Temple's inequality by Wick ordering in two dimensions

(a) A particle in two dimensions has H = −∇² + V with V = x⁴/5 + x²y²/4 + y⁴/4 + x² (ħ²/2m = 1). E₀ is its lowest energy. Enclose E₀ from the mean and variance of H in a Gaussian.
(b) As in (a), with V = x⁴/2 + x²y²/4 + y⁴/4 + x².
(c) As in (a), with V = 2x⁴ + x²y²/4 + y⁴/4 + x².

Bounds are rounded outwards (lower ones down, upper ones up), and energy variances are rounded up. Gaps and percentages come from the rounded numbers as printed.

(a) The ground state is unchanged by every reversal of coordinates that keeps V; let E₁ be the next such level. With V₀ = x² + y²,
  V − V₀ = (1/5)(x² + 5y²/8 − 5/4)² + (11/64)(y² − 2)² + x²/2 − 1
V₀'s first such excited state is the one that grows as x² times its Gaussian, at 1 + 1 + 2 + 2 = 6, so E₁ ≥ 6 − 1 = 5 = ρ. If E₁ ≥ ρ, then (H − E₀)(H − ρ) ≥ 0, so a state of mean energy η < ρ and variance σ² gives Temple's bounds η − σ²/(ρ − η) ≤ E₀ ≤ η.

If a Gaussian φ² gives x the variance α, the Wick powers :x²: = x² − α, :x³: = x³ − 3αx and :x⁴: = x⁴ − 6αx² + 3α² are orthogonal, with ⟨(:xⁿ:)²⟩ = n!αⁿ. Mixed powers are their products. In them, the constant term of Hφ/φ is η and the rest gives σ².

Take φ = e^(−x²/2 − y²/2), with variances (1/2, 1/2). Then
  Hφ/φ = x⁴/5 + x²y²/4 + y⁴/4 − y² + 2
    = (1/5):x⁴: + (1/4):x²y²: + (1/4):y⁴: + (29/40):x²: − (1/8):y²: + 19/10
  σ² = (1/5)²(3/2) + (1/4)²(1/4) + (1/4)²(3/2) + (29/40)²(1/2) + (1/8)²(1/2) ≤ 0.44
with 60% of that from :x²:. So η = 19/10 and E₀ ≥ 19/10 − 0.44/(5 − 19/10) = 109/62 > 1.758.

Take φ = e^(−2x²/3 − y²/2), with variances (3/8, 1/2). Then
  Hφ/φ = x⁴/5 + x²y²/4 + y⁴/4 − 7x²/9 − y² + 7/3
    = (1/5):x⁴: + (1/4):x²y²: + (1/4):y⁴: − (73/360):x²: − (5/32):y²: + 893/480
  σ² = (1/5)²(243/512) + (1/4)²(9/64) + (1/4)²(3/2) + (73/360)²(9/32) + (5/32)²(1/2) ≤ 0.146
with 64% of that from :y⁴:. So η = 893/480 and E₀ ≥ 893/480 − 0.146/(5 − 893/480) > 1.813.

So 1.813 ≤ E₀ ≤ 1.861, a gap of 2.6% of the zero-point energy. Numerically (uncertified) E₀ ≈ 1.8421. On the same scale the lower bounds 1.758 and 1.813 miss it by 4.6% and 1.6%, and the upper bounds 1.900 and 1.861 by 3.1% and 1.0%.

(b) With V₀ = x² + y²,
  V − V₀ = (1/2)(x² + y²/4)² + (7/32)(y² − 16/7)² − 8/7
V₀'s first such excited state is the one that grows as x² times its Gaussian, at 1 + 1 + 2 + 2 = 6, so E₁ ≥ 6 − 8/7 = 34/7 = ρ.

Take φ = e^(−x² − y²/2), with variances (1/4, 1/2). Then
  Hφ/φ = x⁴/2 + x²y²/4 + y⁴/4 − 3x² − y² + 3
    = (1/2):x⁴: + (1/4):x²y²: + (1/4):y⁴: − (17/8):x²: − (3/16):y²: + 33/16
  σ² = (1/2)²(3/32) + (1/4)²(1/16) + (1/4)²(3/2) + (17/8)²(1/8) + (3/16)²(1/2) ≤ 0.704
with 80% of that from :x²:. So η = 33/16 and E₀ ≥ 33/16 − 0.704/(34/7 − 33/16) > 1.810.

Take φ = e^(−3x²/4 − y²/2), with variances (1/3, 1/2). Then
  Hφ/φ = x⁴/2 + x²y²/4 + y⁴/4 − 5x²/4 − y² + 5/2
    = (1/2):x⁴: + (1/4):x²y²: + (1/4):y⁴: − (1/8):x²: − (1/6):y²: + 95/48
  σ² = (1/2)²(8/27) + (1/4)²(1/9) + (1/4)²(3/2) + (1/8)²(2/9) + (1/6)²(1/2) ≤ 0.193
with 49% of that from :y⁴:. So η = 95/48 and E₀ ≥ 95/48 − 0.193/(34/7 − 95/48) > 1.912.

So 1.912 ≤ E₀ ≤ 1.980, a gap of 3.5% of the zero-point energy. Numerically (uncertified) E₀ ≈ 1.9584. On the same scale the lower bounds 1.810 and 1.912 miss it by 7.6% and 2.4%, and the upper bounds 2.063 and 1.980 by 5.3% and 1.1%.

(c) With V₀ = 4x² + y²,
  V − V₀ = 2(x² + y²/16 − 3/4)² + (31/128)(y² − 52/31)² − 56/31
V₀'s first such excited state is the one that grows as y² times its Gaussian, at 2 + 1 + 2 + 2 = 7, so E₁ ≥ 7 − 56/31 > 51/10 = ρ.

Take φ = e^(−x² − y²/2), with variances (1/4, 1/2). Then
  Hφ/φ = 2x⁴ + x²y²/4 + y⁴/4 − 3x² − y² + 3
    = 2:x⁴: + (1/4):x²y²: + (1/4):y⁴: + (1/8):x²: − (3/16):y²: + 75/32
  σ² = 2²(3/32) + (1/4)²(1/16) + (1/4)²(3/2) + (1/8)²(1/8) + (3/16)²(1/2) ≤ 0.493
with 76% of that from :x⁴:. So η = 75/32 and E₀ ≥ 75/32 − 0.493/(51/10 − 75/32) > 2.164.

So 2.164 ≤ E₀ ≤ 2.344, a gap of 7.8% of the zero-point energy. Numerically (uncertified) E₀ ≈ 2.3114. On the same scale the lower bound misses it by 6.4%, and the upper by 1.4%.